A waveguide of width 4 with one bulge

x | 0 | 6 | 8 | 9 | 11 | 15 | 21 | 27 | 33
ceiling | 4 | 3 | 3 | 2 | 0 | 0 | 1 | 4 | 4
floor | 0 | 1 | 0 | −2 | −3 | −2 | −1 | −1 | 0

Two hard walls run straight between these heights, and level beyond them. Bound the eigenvalues λₙ of −∇² below the continuum.

Bounds are rounded outwards (lower ones down, upper ones up). Gaps and percentages come from the printed numbers.

The continuum's edge is π²/16 = 0.6168503. A cross-section of width w costs at least V = π²/w², so the lowest level of −f″ + Vf is a lower bound. Trial states f(x) times the local transverse ground state instead see W = V + (π²(a² + ab + b²)/3 + (a − b)²/4)/w², where a and b are the floor's and ceiling's slopes. So every level of −f″ + Wf is an upper bound (Born–Huang).

x | w | a, b | Ww²
0 to 6 | 4 to 2 | 1/6, −1/6 | 109π²/108 + 1/36 = 9.989
6 to 8 | 2 to 3 | −1/2, 0 | 13π²/12 + 1/16 = 10.75
8 to 9 | 3 to 4 | −2, −1 | 10π²/3 + 1/4 = 33.15
9 to 11 | 4 to 3 | −1/2, −1 | 19π²/12 + 1/16 = 15.69
11 to 15 | 3 to 2 | 1/4, 0 | 49π²/48 + 1/64 = 10.09
15 to 21 | 2 | 1/6, 1/6 | 37π²/36 = 10.14
21 to 27 | 2 to 5 | 0, 1/2 | 13π²/12 + 1/16 = 10.75
27 to 33 | 5 to 4 | 1/6, 0 | 109π²/108 + 1/144 = 9.968

At the energy edge − κ², the solution that decays on the left starts with f′/f = κ. By Sturm, a level lies lower exactly if f has a node or ends with f′/f < −κ. In unit steps, integrate with each step's least V at κ = 0.33, and with its largest W at κ = 0.2. The integration carries unrounded values.

to x | w there | least V | f′/f | largest W | f′/f
1 | 11/3 | 0.617 | 0.330 | 0.743 | 0.301
2 | 10/3 | 0.734 | 0.413 | 0.899 | 0.465
3 | 3 | 0.888 | 0.550 | 1.110 | 0.659
4 | 8/3 | 1.097 | 0.714 | 1.405 | 0.864
5 | 7/3 | 1.388 | 0.900 | 1.835 | 1.091
6 | 2 | 1.813 | 1.115 | 2.497 | 1.365
7 | 5/2 | 1.579 | 1.045 | 2.689 | 1.448
8 | 3 | 1.097 | 0.820 | 1.721 | 1.108
9 | 4 | 0.617 | 0.516 | 3.683 | 1.739
10 | 7/2 | 0.617 | 0.415 | 1.281 | 0.956
11 | 3 | 0.806 | 0.498 | 1.743 | 1.065
12 | 11/4 | 1.097 | 0.700 | 1.334 | 0.902
13 | 5/2 | 1.305 | 0.857 | 1.615 | 1.003
14 | 9/4 | 1.579 | 1.011 | 1.993 | 1.171
15 | 2 | 1.950 | 1.182 | 2.523 | 1.380
16 | 2 | 2.467 | 1.386 | 2.536 | 1.398
17 | 2 | 2.467 | 1.399 | 2.536 | 1.400
18 | 2 | 2.467 | 1.400 | 2.536 | 1.400
19 | 2 | 2.467 | 1.400 | 2.536 | 1.400
20 | 2 | 2.467 | 1.400 | 2.536 | 1.400
21 | 2 | 2.467 | 1.400 | 2.536 | 1.400
22 | 5/2 | 1.579 | 1.075 | 2.689 | 1.450
23 | 3 | 1.097 | 0.825 | 1.721 | 1.108
24 | 7/2 | 0.806 | 0.626 | 1.195 | 0.844
25 | 4 | 0.617 | 0.456 | 0.878 | 0.632
26 | 9/2 | 0.487 | 0.298 | 0.672 | 0.449
27 | 5 | 0.395 | 0.138 | 0.531 | 0.277
28 | 29/6 | 0.395 | 0.018 | 0.427 | 0.092
29 | 14/3 | 0.422 | −0.069 | 0.458 | −0.030
30 | 9/2 | 0.453 | −0.134 | 0.492 | −0.120
31 | 13/3 | 0.487 | −0.179 | 0.531 | −0.190
32 | 25/6 | 0.526 | −0.197 | 0.574 | −0.238
33 | 4 | 0.568 | −0.170 | 0.623 | −0.252

The first ends above −0.33 with no node, so no level is below 0.5079. The second ends below −0.2, so λ₁ ≤ 0.5769. These and finer steps give these levels, where with V only the first is a bound:

step | levels with V | with W
1 | 0.5136 | 0.5744
1/4 | 0.5307 | 0.5552
1/32 | 0.5361 | 0.5499

Cutting off a lead 1.5 widths down with a Robin wall of coefficient κ leaves a tail that costs at least its threshold minus κ². So λₙ is at least the smaller of that and the cut region's n-th level, which finite elements bound by Lehmann–Goerisch. The same functions, with tails that decay at the rate κ, give upper bounds. Binding is the edge minus the upper bound.

n | κ | lower | upper | binding/edge | gap/binding
1 | 0.2624 | 0.547931 | 0.547932 | 11.2% | 0.0015%

Neumann cuts at x = 0 and 33 leave level 2 at or above 0.7475, so exactly one level lies below the edge. Of the binding energy of λ₁, in steps of 1/32, V gives 117%, and W gives 97%.